Ising model on the Cairo pentagonal lattice, with J₁, J₂, J₄, J₅ and J₆

The infinite Cairo pentagonal lattice has sites (0,0), (4,4) of type A and (1,−3), (−3,−1), (3,1), (−1,3) of type B, repeated with periods (8,0) and (0,8), with metric R² = x² + y². Each site has a spin σ = ±1, and H = Σ J σᵢσⱼ, counting each pair once, with couplings labelled by symmetry class.

class | R² | example | pairs per site
1 | 8 | (5,−1) to (3,1), B–B | 1/3
2 | 10 | (0,0) to (3,1), A–B | 4/3
4 | 26 | (0,0) to (1,5), A–B | 4/3
5 | 32 | (0,0) to (4,4), A–A | 2/3
6 | 40 | (−3,−1) to (3,1), B–B | 2/3

Bound the ground-state energy per site, E₀, for (J₁, J₂, J₄, J₅, J₆) = (−6, −5, 4, 3, −3), (12, −2, −8, −2, 7), (−10, 4, −2, −5, 4), (6, −3, 3, −2, 4) and (5, 1, 3, −1, 1).

With spatial averages C = ⟨σᵢσⱼ⟩, the energy per site is E = (1/3)J₁C₁ + (4/3)J₂C₂ + (4/3)J₄C₄ + (2/3)J₅C₅ + (2/3)J₆C₆. An inequality that holds in every state of a small cluster can be averaged over all the cluster's symmetry images. That makes it a linear constraint on these moments in any configuration, periodic or not. Below, a, b, c, … are the values on a cluster's sites, in order, and brackets give the classes of their pairs. Each step adds a constraint that the last optimum violates, and minimizes E again. The steps were picked from a wider search, with the final certificate known.

For (−6, −5, 4, 3, −3), E = −2C₁ − (20/3)C₂ + (16/3)C₄ + 2C₅ − 2C₆. Term by term, E ≥ −18 at the moments (C₁, C₂, C₄, C₅, C₆) = (1, 1, −1, −1, 1).
On the triangle a (5,−1), b (0,0), c (3,1) [ac in class 1; bc in 2; ab in 4], ⟨(a+b−c)²⟩ = 3 − 2C₁ − 2C₂ + 2C₄ ≥ 1, as the sum is odd, so L₁ = 1 − C₁ − C₂ + C₄ ≥ 0. It was −2 at the last optimum; now linear programming gives E ≥ −14 at (−1, 1, −1, −1, 1).
On the triangle a (0,0), b (3,1), c (4,4) [ab, bc in 2; ac in 5], (a−b+c)² ≥ 1 gives L₂ = 1 − 2C₂ + C₅ ≥ 0. It was −2; now E ≥ −10 at (−1, 1, −1, 1, 1).
On (4,−4), (0,0), (3,1) [bc in 2; ac in 4; ab in 5], (a−b+c)² ≥ 1 gives L₃ = 1 − C₂ + C₄ − C₅ ≥ 0. It was −2; now E ≥ −86/9 at (−1/3, 1/3, −1, −1/3, 1).
On (5,−1), (0,0), (4,4) [ab, ac in 4; bc in 5], (a+b+c)² ≥ 1 gives L₄ = 1 + 2C₄ + C₅ ≥ 0. It was −4/3; now E ≥ −8 at (0, 1/2, −1/2, 0, 1).
The certificate is E + 8 = 2L₁ + (11/6)L₂ + L₃ + (7/6)L₄ + 2(1 − C₆), in which no term is negative. From above, a search of periodic cells suggests σ = +1 only where x − y ≡ 0, 2, 14 mod 16 (12-site cell). Per cell 2 of 4, 4 of 16, 12 of 16, 4 of 8 and 0 of 8 pairs are antiparallel, which matches the optimum, so E₀ = −8.
Relative to the ordering energy (a uniformly random configuration’s energy minus this one’s), 8, the gap went 125%, 75%, 25%, 19%, 0, and dropping one constraint reopens it to 25% (L₁), 33% (L₂), 25% (L₃) or 19% (L₄). For general couplings the multipliers are −J₁/3 on L₁, (J₁ − 6J₂ − 2J₄ + 2J₅)/12 on L₂, (J₁ − 2J₂ + 2J₄ − 2J₅)/6 on L₃, (J₁ + 2J₂ + 6J₄ + 2J₅)/12 on L₄ and −2J₆/3 on (1 − C₆). Varying J₄ alone, the proof holds for 5/3 ≤ J₄ ≤ 15. Below 5/3 the structure is beaten by σ = +1 everywhere, with moments (1, 1, 1, 1, 1). Above 15 it is beaten by σ = −1 on type A and σ = +1 on type B, with moments (1, −1, −1, 1, 1).

For (12, −2, −8, −2, 7), E = 4C₁ − (8/3)C₂ − (32/3)C₄ − (4/3)C₅ + (14/3)C₆. With L₁ to L₄, E ≥ −70/3 at (−1, 1, 1, 1, −1).
On the sites of L₁, (a−b+c)² ≥ 1 gives L₅ = 1 + C₁ − C₂ − C₄ ≥ 0. It was −2; now E ≥ −18 at (−1, −1, 1, 1, −1).
On the sites of L₃, (b+c−a)² ≥ 1 gives L₆ = 1 + C₂ − C₄ − C₅ ≥ 0. It was −2; now E ≥ −46/3 at (−1, −1, 1, −1, −1).
On the sites of L₄, (b+c−a)² ≥ 1 gives L₇ = 1 − 2C₄ + C₅ ≥ 0. It was −2, but (1, 1, 1, 1, −1) still reaches −46/3.
On (−3,−1), (0,0), (3,1) [ab, bc in 2; ac in 6], (a−b+c)² ≥ 1 gives L₈ = 1 − 2C₂ + C₆ ≥ 0. It was −2; now E ≥ −122/9 at (−1/3, 0, 2/3, 1/3, −1).
On a (8,0), b (3,1), c (5,7), d (0,8), e (−1,3), f (1,−3), g (7,−5) [ab, cd, de, ga in 4; bc, ef, fg in 6], one of a = b, b ≠ c, c = d, d = e, e ≠ f, f ≠ g, g = a must fail. Their failure rates obey 4(1 − C₄)/2 + 3(1 + C₆)/2 ≥ 1, or L₉ = 5 − 4C₄ + 3C₆ ≥ 0. It was −2/3; now E ≥ −38/3 at (−1, −1/2, 1/2, 0, −1).
The certificate is E + 38/3 = 4L₅ + (4/3)L₆ + (4/3)L₉ + (2/3)(1 + C₆). Take σ = −1 only at (5,−9), (7,−5), (4,−4), (5,−1), (0,0), (8,0), (−5,1), (3,1), (−9,3), (−1,3), (7,3), (4,4), with periods (8,8), (16,−16) (24-site cell). Per cell 6 of 8, 16 of 32, 8 of 32, 4 of 16 and 16 of 16 pairs are antiparallel, and the moments are (−1/2, 0, 1/2, 1/2, −1), so E₀ = −38/3.
Relative to the ordering energy, 38/3, the gap went 84%, 42%, 21%, 21%, 7.0%, 0, and dropping one constraint reopens it to 26% (L₅), 18% (L₆) or 7.0% (L₉). The simpler choice of σ = +1 only where x ≡ 1 mod 4 (6-site cell) has moments (−1, 0, 0, 1, −1), so the certificate's nonzero term is L₉ = 2, and it lies (4/3)·2 = 8/3 above the lower bound.

For (−10, 4, −2, −5, 4), E = −(10/3)C₁ + (16/3)C₂ − (8/3)C₄ − (10/3)C₅ + (8/3)C₆. With L₁ to L₉, E ≥ −12 at (1, −1, −1, 1, −1).
On the sites of L₈, (a+b+c)² ≥ 1 gives L₁₀ = 1 + 2C₂ + C₆ ≥ 0. It was −2; now E ≥ −28/3 at (1, 0, 0, 1, −1).
The certificate is E + 28/3 = (8/3)L₆ + (4/3)L₁₀ + (10/3)(1 − C₁) + (2/3)(1 − C₅) + (4/3)(1 + C₆). Take σ = −1 only where x + y ≡ 2, 4, 6 mod 16 (12-site cell). Per cell 0 of 4, 8 of 16, 8 of 16, 0 of 8 and 8 of 8 pairs are antiparallel, which matches the optimum, so E₀ = −28/3.
Relative to the ordering energy, 28/3, the gap went 29%, 0, and dropping one constraint reopens it to 29% (L₆) or 29% (L₁₀). As C₂ = (1/2)L₁₀ − (1/2)(1 + C₆), any configuration within ε of E₀ has −(3/8)ε ≤ C₂ ≤ (3/8)ε.

For (6, −3, 3, −2, 4), E = 2C₁ − 4C₂ + 4C₄ − (4/3)C₅ + (8/3)C₆. With L₁ to L₁₀, E ≥ −70/9 at (−1, 0, −2/3, 1/3, −1).
On the sites of L₁, (a+b+c)² ≥ 1 gives L₁₁ = 1 + C₁ + C₂ + C₄ ≥ 0. It was −2/3; now E ≥ −58/9 at (−1/3, 0, −2/3, 1/3, −1).
On a (8,0), b (7,−5), c (1,−3), d (−1,3), e (0,8), f (5,7), g (3,1) [ab, de, ef, ga in 4; bc, cd, fg in 6], one of a ≠ b, b ≠ c, c ≠ d, d ≠ e, e ≠ f, f ≠ g, g ≠ a must fail. Their failure rates obey 4(1 + C₄)/2 + 3(1 + C₆)/2 ≥ 1, or L₁₂ = 5 + 4C₄ + 3C₆ ≥ 0. It was −2/3; now E ≥ −70/11 at (−5/11, 1/11, −7/11, 3/11, −9/11).
On (0,0), (−5,1), (1,5) [ab, ac in 4; bc in a further class 7, with R² = 52], (a+b+c)² ≥ 1 gives 1 + 2C₄ + C₇ ≥ 0. On (−3,−1), (3,1), (1,5) [bc in a further class 3, with R² = 20; ab in 6; ac in 7], (a+b−c)² ≥ 1 gives 1 + C₆ − C₃ − C₇ ≥ 0. On the centred square a (1,−3), b (−3,−1), c (0,0), d (3,1), e (−1,3) [ac, bc, cd, ce in 2; ab, ad, be, de in 3; ae, bd in 6], ⟨(a+b−c+d+e)²⟩ = 5 − 8C₂ + 4C₆ + 8C₃ ≥ 1, so 1 − 2C₂ + C₆ + 2C₃ ≥ 0. Adding these three with weights 2, 2 and 1 cancels C₃ and C₇ and leaves L₁₃ = 5 − 2C₂ + 4C₄ + 3C₆ ≥ 0. It was −2/11; now E ≥ −19/3 at (−1/2, 1/8, −5/8, 1/4, −3/4).
The certificate is E + 19/3 = (4/3)L₃ + (13/6)L₈ + 2L₁₁ + (1/6)L₁₃. Take σ = −1 only at (1,−11), (5,−9), (1,−3), (0,0), (3,1), (11,1), (−4,4), (4,4), (1,5), (−3,7), (0,8), (1,13), with periods (8,8), (16,−16) (24-site cell). Per cell 6 of 8, 16 of 32, 24 of 32, 4 of 16 and 16 of 16 pairs are antiparallel, and the moments are (−1/2, 0, −1/2, 1/2, −1), so E₀ = −19/3.
Relative to the ordering energy, 19/3, the gap went 23%, 1.8%, 0.48%, 0, and dropping one constraint reopens it to 37% (L₃), 23% (L₈), 16% (L₁₁) or 0.48% (L₁₃). The simpler choice of σ = +1 only where x ≡ 1 mod 4 (6-site cell) has moments (−1, 0, 0, 1, −1), so the certificate's nonzero term is L₁₃ = 2, and it lies (1/6)·2 = 1/3 above the lower bound.

For (5, 1, 3, −1, 1), E = (5/3)C₁ + (4/3)C₂ + 4C₄ − (2/3)C₅ + (2/3)C₆. With L₁ to L₁₃, E ≥ −85/21 at (−1/7, −1/7, −5/7, 3/7, −5/7).
On (0,0), (−5,1), (1,5) [ab, ac in 4; bc in 7], (a+b+c)² ≥ 1 gives 1 + 2C₄ + C₇ ≥ 0. On (−3,−1), (3,1), (1,5) [bc in 3; ab in 6; ac in 7], (a+b−c)² ≥ 1 gives 1 + C₆ − C₃ − C₇ ≥ 0. On the centred square a (1,−3), b (−3,−1), c (0,0), d (3,1), e (−1,3) [ac, bc, cd, ce in 2; ab, ad, be, de in 3; ae, bd in 6], ⟨(a+b+c+d+e)²⟩ = 5 + 8C₂ + 4C₆ + 8C₃ ≥ 1, so 1 + 2C₂ + C₆ + 2C₃ ≥ 0. Adding these three with weights 2, 2 and 1 cancels C₃ and C₇ and leaves L₁₄ = 5 + 2C₂ + 4C₄ + 3C₆ ≥ 0. It was −2/7; now E ≥ −4 at (0, −1/4, −3/4, 1/2, −1/2).
The certificate is E + 4 = L₃ + (1/3)L₄ + (1/6)L₁₀ + (5/3)L₁₁ + (1/6)L₁₄. Take σ = −1 only where y ≡ 0, 1, 4, 8, 11, 12, 15, 19, 21, 23, 25, 29 mod 32 (24-site cell). Per cell 4 of 8, 20 of 32, 28 of 32, 4 of 16 and 12 of 16 pairs are antiparallel, which matches the optimum, so E₀ = −4.
Relative to the ordering energy, 4, the gap went 1.2%, 0, and dropping one constraint reopens it to 22% (L₃), 5.6% (L₄), 2.8% (L₁₀), 75% (L₁₁) or 1.2% (L₁₄). For general couplings the multipliers are (2J₂ + 2J₄ − J₁ − 2J₅ − 2J₆)/3 on L₃, (2J₂ + 2J₄ − J₁ − 2J₆)/3 on L₄, (9J₂ + 3J₄ − 3J₁ − 3J₅ − 5J₆)/6 on L₁₀, J₁/3 on L₁₁ and (J₁ − 3J₂ − J₄ + J₅ + 3J₆)/6 on L₁₄. Varying J₂ alone, the proof holds for 8/9 ≤ J₂ ≤ 4/3. Above 4/3 the structure is beaten by σ = −1 on type A and σ = +1 on type B, with moments (1, −1, −1, 1, 1).

The searches whose results were kept took 0.5 s.